Two-electron density-matrix bounds for quartet CoN⁺, (13e, 10o)

The bond length is set to 1.58 Å. H is the Coulomb Hamiltonian of 13 electrons in the 10 natural orbitals of a ⁴B₁ CASSCF/cc-pVDZ solution, with 10 inner orbitals (6 a₁, 2 b₁, 2 b₂) kept full. This finite model is defined by its integrals in double precision, and its lower bounds say nothing about the continuum.

Orbitals (C2v labels; main atomic weights):
1 (a₁): N 2sσ
2 (a₂): Co 3dδ
3 (b₁): π; Co 3d 72%, N 2p 28%
4 (a₁): σ; Co 3d 52%, N 2p 45%
5 (b₂): π; Co 3d 66%, N 2p 34%
6 (a₁): σ*; Co 3d 41%, N 2p 39%
7 (b₁): π*; N 2p 71%, Co 3d 27%
8 (a₁): Co 3dδ
9 (b₂): π*; N 2p 65%, Co 3d 33%
10 (a₁): σ*; Co 4s 57%, N 2p 13%, non-valence 21%

The determinant Φ with occupations |2222211100⟩ and unpaired spins up lies at −1435.2816 hartree. E is H's lowest quartet eigenvalue, in millihartree (mEh) from there, and −E will be called the correlation energy. How closely does each positivity condition bound E, and what does it forbid?

Energy bounds are rounded outwards (lower ones down, upper ones up). The gaps and percentages that follow come from the printed numbers, and are rounded down where marked ≥.

⟨H⟩ is linear in the one- and two-electron density matrices (the moments), so its minimum under conditions that every state obeys is a lower bound, here certified in interval arithmetic. The minimizing moments are called the optimum. With annihilators a, occupations n = a†a and their total N, ⟨B†B⟩ ≥ 0 for any linear combination B of monomials aa (D), a†a† (Q) or a†a (G). For aaa (T1) or a†aa (T2), the three-electron terms cancel in ⟨B†B + BB†⟩ ≥ 0. T2′ is ⟨B†B + CC†⟩ ≥ 0, where C is of type a†aa and B adds single annihilators to it. The moments are averaged over the quartet (Ψ's below, too), and obey the sum rules ⟨S²⟩ = 15/4 and ⟨X(N − 13)⟩ = 0 for X = 1 or a†a. So the 13 electrons form 45/2 singlet and 111/2 triplet pairs, and the 7 holes 6 and 15. The 755 distinct moments fill blocks of these sizes.
operators | A₁ | A₂ | B₁ | B₂
D, Q, spin 0 | 22 | 9 | 12 | 12
D, Q, spin 1 | 12 | 9 | 12 | 12
G, spin 0 | 34 | 18 | 24 | 24
G, spin 1 | 34 | 18 | 24 | 24
T1, spin 1/2 | 93 | 73 | 82 | 82
T1, spin 3/2 | 24 | 32 | 32 | 32
T2, spin 1/2 | 284 | 220 | 248 | 248
T2, spin 3/2 | 117 | 105 | 114 | 114

H couples Φ by V = 244 mEh to a function with occupations |2222011120⟩ that lies Δ = 485 above it, so those two alone reach about Δ/2 − √(V² + Δ²/4) = −102. Full CI (2,320 ⁴B₁ functions) gives a state Ψ with the leading weights |2222211100⟩ 0.758, |2222011120⟩ 0.047, |2222111110⟩ 0.032, |2212112110⟩ 0.031, |2221121110⟩ 0.025, |2211222100⟩ 0.013 and occupations 1.990, 1.975, 1.907, 1.883, 1.754, 1.071, 1.071, 1.017, 0.275, 0.057. Another quartet lies only about 3.8 mEh higher, so an optimum may resemble a mixture of states more than Ψ. Ψ proves E ≤ −261.7 and is numerically exact, so a lower bound's gap to that is its own slack. Among cheaper upper bounds, CISD (189 functions) gives −220, CISDT (836 functions) gives −232 and CISDTQ (1,751 functions) gives −258.9, with excitations counted by orbital occupations.

In the ladder, Pauli caps each spin orbital at one electron. An eigenvalue is the least value of a condition's mean square over B with coefficients of norm 1, and the last column has those below −10⁻⁵ of the next two conditions, at each optimum.
conditions | E ≥ | gap | gap over −E | seconds | eigenvalues
D | −18581 | 18319.3 | 7000% | 0.3 | Q −5.5, G −36
D+Pauli | −15683 | 15421.3 | 5893% | 0.3 | Q −1.0, G −10
DQ | −3156 | 2894.3 | 1106% | 0.4 | G −2.2, T1 −0.50
DG | −470 | 208.3 | 80% | 0.6 | Q −0.25, T1 −0.24
DQG | −341.4 | 79.7 | 30% | 0.6 | T1 −0.064, T2 −0.060
DQG+T1 | −329.0 | 67.3 | 26% | 1.5 | T2 −0.059, T2′ −0.072
DQG+T2 | −303.5 | 41.8 | 16% | 10 | T1 −0.034, T2′ −0.023
DQG+T1+T2 | −300.2 | 38.5 | 15% | 10 | T2′ −0.021
DQG+T1+T2′ | −288.6 | 26.9 | 10% | 12 | –

D alone lets orbital 1 [N 2sσ] hold 4.80 electrons, and Pauli closes 16% of the D gap.

The D+Pauli optimum violates Q, for example on orbitals 4 [σ] and 5 [π]. For B = a†₄↑a†₅↓, B†B = (1−n₄↑)(1−n₅↓) = 1 − n₄↑ − n₅↓ + n₄↑n₅↓ has the mean 0.027 in Ψ, but −0.988 in that optimum. In all, Q closes 81% of the D+Pauli gap. Imposing this inequality alone gains next to nothing. All of Q on these 2 orbitals gives E ≥ −15636, or 0.4% of the gain from Q.

The DQ optimum violates G, for example on orbitals 4 [σ], 8 [Co 3dδ] and 10 [σ*]. Take B₁ = a†₁₀↑a₈↓ and B₂ = a†₄↑a₈↓.
rounded mean of | Ψ | DQ
B₁†B₁ = n₈↓(1−n₁₀↑) = n₈↓ − n₈↓n₁₀↑ | 0.494 | −0.001
B₂†B₂ = (1−n₄↑)n₈↓ = n₈↓ − n₄↑n₈↓ | 0.034 | −0.018
B₁†B₂ = −n₈↓a†₄↑a₁₀↑ | 0.011 | 0.432
The last column's −0.018 for B₂ is already impossible, and the cross term makes it worse. For B = B₁ − B₂, ⟨B†B⟩ = −0.001 − 0.018 − 2×0.432 = −0.883, against 0.506 in Ψ. In all, G closes 97% of the DQ gap. Imposing this 2×2 block alone gains next to nothing. All of G on these 3 orbitals gives E ≥ −3151, or 0.2% of the gain from G.

The DG optimum violates Q, for example on orbital 2 [Co 3dδ]. For B = a†₂↑a†₂↓, B†B = (1−n₂↑)(1−n₂↓) = 1 − n₂↑ − n₂↓ + n₂↑n₂↓ has the mean 0.001 in Ψ, but −0.123 in that optimum. In all, Q closes 62% of the DG gap. Imposing this inequality alone gives E ≥ −463, or 5.4% of the gain from Q.

The DQG optimum violates T1, for example on orbitals 3 [π] and 7 [π*]. For B = a₇↓a₇↑a₃↑ (braces are anticommutators), {B†, B} = n₃↑n₇↑n₇↓ + (1−n₃↑)(1−n₇↑)(1−n₇↓) = 1 − n₃↑ − n₇↑ − n₇↓ + n₃↑n₇↑ + n₃↑n₇↓ + n₇↑n₇↓ has the mean 0.041 in Ψ, but −0.058 in that optimum. In all, T1 closes 16% of the DQG gap. Imposing this inequality alone gives E ≥ −340.7, or 5.6% of the gain from T1. All of T1 on these 2 orbitals gives E ≥ −340.7, or 5.6% of that gain.

The DQG optimum violates T2, for example on orbitals 9 [π*] and 10 [σ*]. For B = a†₁₀↓a₁₀↑a₉↑, {B†, B} = n₉↑n₁₀↑(1−n₁₀↓) + (1−n₉↑)(1−n₁₀↑)n₁₀↓ = n₁₀↓ + n₉↑n₁₀↑ − n₉↑n₁₀↓ − n₁₀↑n₁₀↓ has the mean 0.019 in Ψ, but −0.009 in that optimum. In all, T2 closes 48% of the DQG gap. Imposing this inequality alone gives E ≥ −341.1, or 0.8% of the gain from T2. All of T2 on these 2 orbitals gives E ≥ −341.1, or 0.8% of that gain.

The DQG+T1 optimum violates T2, for example on orbitals 4 [σ] and 6, 10 [σ*]. Take B₁ = a†₄↓a₁₀↑a₆↑ and B₂ = a†₁₀↓a₁₀↑a₄↑.
rounded mean of | Ψ | DQG+T1
{B₁†, B₁} = (1−n₄↓)n₆↑n₁₀↑ + n₄↓(1−n₆↑)(1−n₁₀↑) = n₄↓ − n₄↓n₆↑ − n₄↓n₁₀↑ + n₆↑n₁₀↑ | 0.456 | 0.411
{B₂†, B₂} = n₄↑n₁₀↑(1−n₁₀↓) + (1−n₄↑)(1−n₁₀↑)n₁₀↓ | 0.012 | −0.002
{B₁†, B₂} = −[n₁₀↑ + (1−n₁₀↑)]a†₆↑a†₁₀↓a₄↓a₄↑ = −a†₆↑a†₁₀↓a₄↓a₄↑ | 0.047 | 0.053
The last column's −0.002 for B₂ is already impossible, and the cross term makes it worse. For B = B₁ − 5B₂, ⟨B†B + BB†⟩ = 0.411 − 25×0.002 − 10×0.053 = −0.169, against 0.286 in Ψ. In all, T2 closes 43% of the DQG+T1 gap. Imposing this 2×2 block alone gives E ≥ −328.4, or 2.1% of the gain from T2. All of T2 on these 3 orbitals gives E ≥ −328.3, or 2.4% of that gain.

T2′ closes 30% of the DQG+T1+T2 gap. Its eigenvalue −0.021 at that optimum belongs to B = 0.75 a₅↑ + 0.17 a†₅↓a₉↓a₉↑ + 0.17 a†₈↓a₉↓a₈↑ − 0.15 n₃↑a₅↑ + 0.15 a†₂↓a₉↓a₂↑ + …

The optima's moments, here and above, are uncertified. In this selection, n with no arrow counts both spins, and S is an orbital's spin.
rounded mean of | Ψ | DQG+T1+T2′ | DQG+T1 | DQG | DQ
n₁ | 1.990 | 1.989 | 1.983 | 1.985 | 1.639
n₂ | 1.975 | 1.815 | 1.694 | 1.709 | 1.543
n₃ | 1.907 | 1.775 | 1.787 | 1.780 | 1.615
n₄ | 1.883 | 1.843 | 1.848 | 1.845 | 1.097
n₅ | 1.754 | 1.747 | 1.750 | 1.778 | 1.110
n₆ | 1.071 | 1.144 | 1.155 | 1.165 | 1.466
n₇ | 1.071 | 0.746 | 0.817 | 0.715 | 1.213
n₈ | 1.017 | 1.340 | 1.335 | 1.313 | 1.086
n₉ | 0.275 | 0.535 | 0.558 | 0.625 | 0.988
n₁₀ | 0.057 | 0.067 | 0.073 | 0.085 | 1.244
a†₉↑a†₉↓a₅↓a₅↑ | −0.211 | −0.169 | −0.202 | −0.170 | −0.113
a†₁₀↑a†₁₀↓a₄↓a₄↑ | −0.064 | −0.066 | −0.079 | −0.086 | −0.074
a†₉↑a†₉↓a₁↓a₁↑ | −0.035 | −0.022 | −0.044 | −0.035 | 0.007
S₆·S₇ | 0.214 | 0.116 | 0.133 | 0.107 | 0.061
S₆·S₈ | 0.213 | 0.131 | 0.150 | 0.163 | −0.140

So −288.6 ≤ E ≤ −261.7. CISD provably holds at least 220/341.4 ≥ 64.4% of the correlation energy by DQG, and 220/288.6 ≥ 76.2% by DQG+T1+T2′.